Anticommutation bounds for Ising bonds with mixed axes in a field on a 15-site fragment of the triangular lattice

With Pauli matrices X, Y, Z on 15 sites, H is the sum of
3XᵢXⱼ on i–j = 2–6, 4–7, 4–8, 6–9, 7–10, 10–13, 12–13, 12–14, 14–15
ZᵢZⱼ on i–j = 1–2, 1–5, 1–6, 2–3, 3–4, 3–7, 5–6, 5–9, 7–8, 8–10, 9–11, 11–12, 11–14, 12–15, 13–15
−Zᵢ on every site
Bound its lowest eigenvalue E₀.

Bounds, including those on the stars' eigenvalues, are rounded outwards (lower ones down, upper ones up). Percentages come from the printed bounds.

The 39 terms alone give E₀ ≥ −9×3 − 30×1 = −57. If strings P anticommute in pairs, (Σ cP)² = Σ c². Split H into such groups, and add up their minima:
  3X₂X₆ + Z₁Z₂ ≥ −√10
  3X₄X₇ − Z₄ ≥ −√10
  3X₄X₈ − Z₈ ≥ −√10
  3X₆X₉ + Z₅Z₉ ≥ −√10
  3X₇X₁₀ − Z₇ ≥ −√10
  3X₁₀X₁₃ − Z₁₀ ≥ −√10
  3X₁₂X₁₃ − Z₁₂ ≥ −√10
  3X₁₂X₁₄ − Z₁₄ ≥ −√10
  3X₁₄X₁₅ − Z₁₅ ≥ −√10
  the 21 terms left, one by one, ≥ −21
So E₀ ≥ −9×√10 − 21×1 ≥ −49.461.

Halving some terms between two groups does better:
  1.5X₂X₆ + Z₅Z₆ ≥ −√3.25
  1.5X₂X₆ − Z₂ ≥ −√3.25
  1.5X₄X₇ − Z₄ ≥ −√3.25
  1.5X₄X₇ − Z₇ ≥ −√3.25
  1.5X₄X₈ + Z₃Z₄ ≥ −√3.25
  1.5X₄X₈ − Z₈ ≥ −√3.25
  1.5X₆X₉ + Z₉Z₁₁ ≥ −√3.25
  1.5X₆X₉ − Z₆ ≥ −√3.25
  1.5X₇X₁₀ + Z₇Z₈ ≥ −√3.25
  1.5X₇X₁₀ + Z₈Z₁₀ ≥ −√3.25
  1.5X₁₀X₁₃ + Z₁₃Z₁₅ ≥ −√3.25
  1.5X₁₀X₁₃ − Z₁₃ ≥ −√3.25
  1.5X₁₂X₁₃ + Z₁₂Z₁₅ ≥ −√3.25
  1.5X₁₂X₁₃ − Z₁₂ ≥ −√3.25
  1.5X₁₂X₁₄ + Z₁₁Z₁₂ ≥ −√3.25
  1.5X₁₂X₁₄ + Z₁₁Z₁₄ ≥ −√3.25
  1.5X₁₄X₁₅ − Z₁₄ ≥ −√3.25
  1.5X₁₄X₁₅ − Z₁₅ ≥ −√3.25
  the 12 terms left, one by one, ≥ −12
So E₀ ≥ −18×√3.25 − 12×1 ≥ −44.450.

Or split H into stars, each with the field on a site and half of each of its bonds. Their lowest eigenvalues are at least −2.5 for {1,3,5,11}, −2.501 for {2,8,9,15}, −3.355 for {4,10,13,14} and −3.606 for {6,7,12}, so E₀ ≥ −44.242.

From above, take a stabilizer state with Z₃ = Z₅ = Z₁₁ = +1 and X₂X₆ = X₄X₇ = X₄X₈ = X₆X₉ = X₇X₁₀ = X₁₀X₁₃ = X₁₂X₁₃ = X₁₂X₁₄ = X₁₄X₁₅ = Z₁Z₅ = −1. Then Z₁ = Z₁Z₅·Z₅ = −1 (frustrated). The other 25 terms average 0, as each anticommutes with one of these (Z₁Z₂ with X₂X₆, Z₁Z₆ with X₂X₆, Z₂Z₃ with X₂X₆, Z₃Z₄ with X₄X₇, Z₃Z₇ with X₄X₇, Z₅Z₆ with X₂X₆, Z₅Z₉ with X₆X₉, Z₇Z₈ with X₄X₇, …). So E₀ ≤ −9×3 − 4×1 + 1 = −30.

A Lanczos vector on 32,768 states certifies E₀ ≤ −31.13534. Relative to that upper bound, the groups are 43% off, the stars 42% and the stabilizer state 3.6%. A moment bound minimizes ⟨H⟩ requiring only ⟨O†O⟩ ≥ 0, for O in the span of 1 and:
  the 45 single Paulis (100 moments after symmetry): E₀ ≥ −41.705, 34% off
  the 39 terms, knowing only which anticommute (Lovász): E₀ ≥ −42.218, 36% off
  the terms, with their true products (337 moments, 0.1 s): E₀ ≥ −32.298, 3.7% off
  + all strings on a site or bond (1320 moments, 2 s): E₀ ≥ −31.213, 0.25% off
  + products of touching terms (2052 moments, 5 s): E₀ ≥ −31.1354, <0.001% off

Uncertified means of each type of term:
term | Lovász | last relaxation | a ground state
XX | −0.742 | −0.959 | −0.959
ZZ | −0.723 | −0.139 | −0.150
Z | 0.756 | 0.211 | 0.200